Forces and potentials from energy bounds for ¹Σ⁺ and ³Π in CH₃⁷⁺ (line with spacings R, 3R/2 and R, R = 1 bohr)

Two electrons move in the continuum around fixed nuclei: H(1), C, H(2) and H(3) lie on a line in that order, with spacings R, 3R/2 and R, where R = 1. In atomic units Ĥ = h₁ + h₂ + 1/r₁₂, with h = −∇²/2 − 1/r_H(1) − 6/r_C − 1/r_H(2) − 1/r_H(3). Energies omit the nuclear repulsion, 1/1 + 6/1 + 6/1.5 + 1/2.5 + 6/2.5 + 1/3.5 ≈ 14.086. The point group is C∞v, of whose rotations about the z axis only multiples of 45° are used to sort the states. In each of the sectors ¹Σ⁺ (totally symmetric) and ³Π (transforming like x), the levels are E₀ ≤ E₁ ≤ …, with each multiplet counted once. What does an enclosure of E₀ prove about the exact state?

Bounds are rounded outwards (lower ones and ρ down, upper ones up), and the factor 2λ + 2c − s is rounded up. Relative widths come from the printed numbers.

Certified lower bounds on the levels of h include −20.072 (1σ), −6.916 (2σ), −6.540 (3σ), −6.368 (1π), −3.756 (2π) and −3.335 (3π). Their sums bound the levels of Ĥ, as the repulsion is positive. Bazley's projection, 1/r₁₂ ≥ (Q r₁₂ Q)⁻¹ with Q spanned by the pairs of 30 orbitals, restores part of it:

sector | some low configurations without repulsion | Bazley's E₀ ≥ | Bazley's E₁ ≥
¹Σ⁺ | (1σ)² −40.144, 1σ 2σ −26.988, 1σ 3σ −26.612 | −36.799 | −25.611
³Π | 1σ 1π −26.440, 1σ 2π −23.828, 1σ 3π −23.407 | −25.123 | −23.132

A normalized ψ of K correlated Gaussians has λ = ⟨Ĥ⟩ and r = (Ĥ − λ)ψ. Even with half its kinetic energy, h is certified to stay above −42. So with T the electrons' kinetic energy and any s > 0, Ĥ + c ≥ (T + s)/2 for c = 84 + s/2. Given ρ ≤ E₁ and μ ≥ ⟨r|(Ĥ + c)⁻¹|r⟩, the weighted Temple inequality bounds λ − E₀ by ε = μ(ρ + c)/(ρ − λ). Where Bazley's bound on E₀ is closer, ε is the distance to that. The part χ of ψ orthogonal to the exact state lies above ρ and has ⟨χ|Ĥ − E₀|χ⟩ ≤ ε, so ‖χ‖² ≤ b = ε/(ρ − λ) and ⟨χ|T|χ⟩ ≤ τ = 2ε + (2λ + 2c − s)b. By hydrogen's inequality ⟨χ|1/r|χ⟩ ≤ ‖χ‖‖∇χ‖, its 1/r₁₂ is at most √(bτ), and its Σ1/r over both electrons twice that. For an operator A ≥ 0, √⟨A⟩ obeys the triangle inequality, so the exact mean lies between the two values (√⟨ψ|A|ψ⟩ ± √⟨χ|A|χ⟩)², once the larger is divided by 1 − b. Each step is rounded outwards, with μ covering the rounding of λ, and each ± has one more unit in its last digit for the rounding of the root before it.

¹Σ⁺ has ρ = −25.611, s = 20 and c = 94. Some smaller bases give:

K | λ | μ | ε | b | τ | √(T in ψ) ± √τ | exact T
16 | −36.5392 | 0.00506 | 0.0317 | 0.00291 | 0.340 | 5.692 ± 0.585 | [26, 40]
32 | −36.54100 | 0.000458 | 0.00287 | 0.000263 | 0.0308 | 5.692 ± 0.177 | [30.4, 34.5]
64 | −36.541172 | 2.54×10⁻⁵ | 0.000159 | 1.46×10⁻⁵ | 0.00171 | 5.6922 ± 0.0415 | [31.93, 32.88]

At K = 128 (7.6 s), λ = −36.5411811 and μ = 2.20×10⁻⁶. Rounding up, ε = 0.0000138, b = 0.0000138/10.9301811 = 1.27×10⁻⁶, τ = 2·0.0000138 + 94.92·1.27×10⁻⁶ = 0.000149 and √(bτ) = 1.38×10⁻⁵.

A | mean in ψ | its root ± √(bound in χ) | exact mean | relative width
T | 32.40101 | 5.6922 ± 0.0124 | [32.26, 32.55] | 0.90%
1/r₁₂ | 3.438355 | 1.85428 ± 0.00373 | [3.424, 3.453] | 0.84%
Σ1/r_H(1) | 2.005267 | 1.41607 ± 0.00527 | [1.990, 2.021] | 1.5%
Σ1/r_C | 11.373946 | 3.37253 ± 0.00527 | [11.338, 11.410] | 0.63%
Σ1/r_H(2) | 1.332103 | 1.15417 ± 0.00527 | [1.319, 1.345] | 2.0%
Σ1/r_H(3) | 0.799501 | 0.89415 ± 0.00527 | [0.790, 0.809] | 2.4%

³Π has ρ = −23.132, s = 20 and c = 94 (its Gaussians also reach ³Φ, which Bazley's bound puts above −22.902). Some smaller bases give:

K | λ | μ | ε | b | τ | √(T in ψ) ± √τ | exact T
32 | −25.1046 | 0.00130 | 0.0184 | 0.00933 | 1.14 | 4.65 ± 1.08 | [12, 34]
64 | −25.10515 | 0.000219 | 0.00787 | 0.00399 | 0.486 | 4.649 ± 0.699 | [15, 29]
128 | −25.10522 | 6.32×10⁻⁵ | 0.00227 | 0.00116 | 0.142 | 4.649 ± 0.378 | [18.2, 25.4]

At K = 256 (56 s), λ = −25.105242 and μ = 1.31×10⁻⁵. Rounding up, ε = 0.000471, b = 0.000471/1.973242 = 0.000239, τ = 2·0.000471 + 117.79·0.000239 = 0.0291 and √(bτ) = 0.00264.

A | mean in ψ | its root ± √(bound in χ) | exact mean | relative width
T | 21.6176 | 4.649 ± 0.172 | [20.0, 23.3] | 15%
1/r₁₂ | 1.25990 | 1.1225 ± 0.0515 | [1.14, 1.38] | 19%
Σ1/r_H(1) | 1.83401 | 1.3543 ± 0.0728 | [1.64, 2.04] | 22%
Σ1/r_C | 7.34595 | 2.7103 ± 0.0728 | [6.95, 7.75] | 11%
Σ1/r_H(2) | 1.28283 | 1.1326 ± 0.0728 | [1.12, 1.46] | 27%
Σ1/r_H(3) | 0.79020 | 0.8889 ± 0.0728 | [0.66, 0.93] | 34%

The total energy E is E₀ ∈ [λ − ε, λ] plus the centres' own [14.0857, 14.0858]. The virial theorem gives the force on a uniform stretch, −R dE/dR = E + ⟨T⟩:

state | E | E + ⟨T⟩ | dE/dR | the frame tends to
¹Σ⁺ | [−22.4555, −22.4553] | [9.8045, 10.0947] | [−10.10, −9.80] | expand
³Π | [−11.0201, −11.0194] | [8.9799, 12.2806] | [−12.3, −8.9] | expand

The exact means are ordered (with overlapping ones in braces) as follows.
T: ³Π < ¹Σ⁺
1/r₁₂: ³Π < ¹Σ⁺
Σ1/r_H(1): {³Π, ¹Σ⁺}
Σ1/r_C: ³Π < ¹Σ⁺
Σ1/r_H(2): {³Π, ¹Σ⁺}
Σ1/r_H(3): {³Π, ¹Σ⁺}